Certifying the spin gap of a C₁₁H₁₁ non-Kekulé triradical with one pentagon in the Hubbard model

The molecule is C₁₁H₁₁, with the SMILES [CH2]C(=C)C1=CC=CC1=C([CH2])[CH2]. Its 11 carbons, numbered in that order, have one π orbital each, and the 11 bonds are 1–2–3, 4–5–…–10, 2–4, 4–8 and 9–11. The Hamiltonian is H = −t Σ hᵢⱼ + U Σ nᵢ↑nᵢ↓, where hᵢⱼ = Σσ (c†ᵢσ cⱼσ + h.c.) hops along a bond. Here t = 1 and U = 1.5, so energies are in units of t.

For 11 π electrons in this finite lattice model, E(S) is the lowest energy with total spin S. Which spin lies lowest, and by how much?

Bounds are rounded outwards (lower ones down, upper ones up). Gaps and ratios come from the rounded numbers.

The Hückel levels are −2.343, −1.675, −1.414, −0.539, −0.471, 0 (twice), 1, 1.414, 1.814 and 2.214, so 11 free electrons leave an open shell, with one in the two orbitals at 0. That level is spanned by |1⟩ − |3⟩ and |10⟩ − |11⟩, which share no atom. The odd ring on atoms 4, 5, 6, 7 and 8 puts the graph outside Lieb's theorem. The table has the first four of the six possible spins.

S | multiplets | free electrons | E(S) ≤ (Lanczos vector)
1/2 | 104,544 | −12.88 | −9.2052
3/2 | 81,675 | −12.41 | −9.2155
5/2 | 24,200 | −10.87 | −8.0894
7/2 | 2,904 | −8.05 | −5.9716

The trial states suggest Δ = E(1/2) − E(3/2) ≈ 0.0103, but a positive lower bound on Δ needs a lower bound on E(1/2) above −9.2155. We minimize ⟨H⟩ over moments for which ⟨A†B⟩ is a positive semidefinite matrix, and verify the dual solution in interval arithmetic. The sector enters as ⟨A†Z⟩ = 0 for Z = Σnᵢ − 11 and the total Sᶻ − S and S⁺, which annihilate a multiplet's top state. Moments are averaged over the eight permutations of the atoms that preserve H. Rung 0 draws A and B from 1, cᵢσ, nᵢ, nᵢ↑nᵢ↓, cᵢ↑cᵢ↓ and the spins Sᵢ, and each later rung adds a family, all together with adjoints, spin-rotated images and i ↔ j.

rung | added | moments | seconds | E(1/2) ≥ | E(3/2) ≥ | Δ ≥ | Δ ≤
0 | – | 273 and 273 | 0.4 | −12.3963 | −12.3707 | −3.1808 | 3.1655
1 | nᵢ↓cᵢ↑ on the 11 atoms | 389 and 389 | 0.7 | −9.9404 | −9.5359 | −0.7249 | 0.3307
2 | Sᶻᵢcⱼ↑ + S⁻ᵢcⱼ↓ on the 11 bonds | 814 and 814 | 2.7 | −9.5671 | −9.3760 | −0.3516 | 0.1708
3 | Sᶻᵢcₖ↑ + S⁻ᵢcₖ↓ on the 15 pairs i, k two bonds apart | 1811 and 1811 | 18 | −9.4050 | −9.3076 | −0.1895 | 0.1024
4 | c†ᵢσ cⱼσ′ and cᵢσ cⱼσ′ on the 11 bonds | 2311 and 2311 | 32 | −9.4029 | −9.3010 | −0.1874 | 0.0958
5 | c†ⱼ↓cᵢ↑cᵢ↓ on the 11 bonds | 3154 and 3154 | 60 | −9.3800 | −9.2795 | −0.1645 | 0.0743
6 | nᵢcⱼ↑ on the 11 bonds | 4210 and 4210 | 131 | −9.3653 | −9.2636 | −0.1498 | 0.0584

No rung proves Δ > 0: the last leaves 0.1601 between the bounds on E(1/2), which is 16 times the expected gap. The differences of each rung's two lower bounds, −0.4045, −0.1911, −0.0974, −0.1019, −0.1005 and −0.1017 from rung 1 on, are only estimates, and rungs 1, 2, 3, 4, 5 and 6 have the sign opposite to the trial states'.

Fixing Sᶻ = 1/2 alone could never prove this order, since the quartet has such a component too. At rung 3 the bound with no condition on the spin is −9.4076, against −9.4050 for S = 1/2.

Some uncertified moments at rung 6, beside the symmetry-averaged trial states', are:

moment | S = 1/2, optimum | S = 1/2, trial | S = 3/2, optimum | S = 3/2, trial
⟨Sᶻ₁⟩ | 0.125 | 0.076 | 0.311 | 0.317
⟨Sᶻ₂⟩ | −0.020 | −0.012 | −0.046 | −0.052
⟨Sᶻ₄⟩ | 0.013 | 0.088 | 0.110 | 0.126
⟨Sᶻ₅⟩ | 0.000 | −0.041 | −0.005 | −0.041
⟨Sᶻ₆⟩ | 0.013 | 0.130 | 0.137 | 0.166
⟨h₁₂⟩ | 1.189 | 1.191 | 1.177 | 1.184
⟨h₂₄⟩ | 0.875 | 0.853 | 0.876 | 0.865
⟨h₄₅⟩ | 1.155 | 1.185 | 1.245 | 1.322
⟨h₄₈⟩ | 0.909 | 0.795 | 0.706 | 0.615
⟨h₅₆⟩ | 1.204 | 1.162 | 1.142 | 1.133
electrons per orbital at −1.414 | 1.967 | 1.958 | 1.965 | 1.961
electrons per orbital at −0.539 | 1.718 | 1.682 | 1.802 | 1.935
electrons per orbital at −0.471 | 1.522 | 1.245 | 1.111 | 1.001
electrons per orbital at 0.000 | 0.847 | 1.000 | 0.995 | 1.000
electrons per orbital at 1.000 | 0.056 | 0.074 | 0.084 | 0.066

For other values of U the first rungs give these lower bounds on Δ.

U | E(3/2) ≤ | E(1/2) ≤ | difference | rung 1 | rung 2 | rung 3 | rung 4
1 | −10.188 | −10.312 | −0.124 | −0.551 | −0.329 | −0.222 | −0.219
2 | −8.338 | −8.335 | 0.003 | −0.893 | −0.411 | −0.211 | −0.209
4 | −5.728 | −5.749 | −0.021 | −1.309 | −0.591 | −0.323 | −0.323
8 | −3.277 | −3.299 | −0.022 | −1.278 | −0.526 | −0.268 | −0.267
16 | −1.706 | −1.719 | −0.013 | −0.855 | −0.303 | −0.138 | −0.137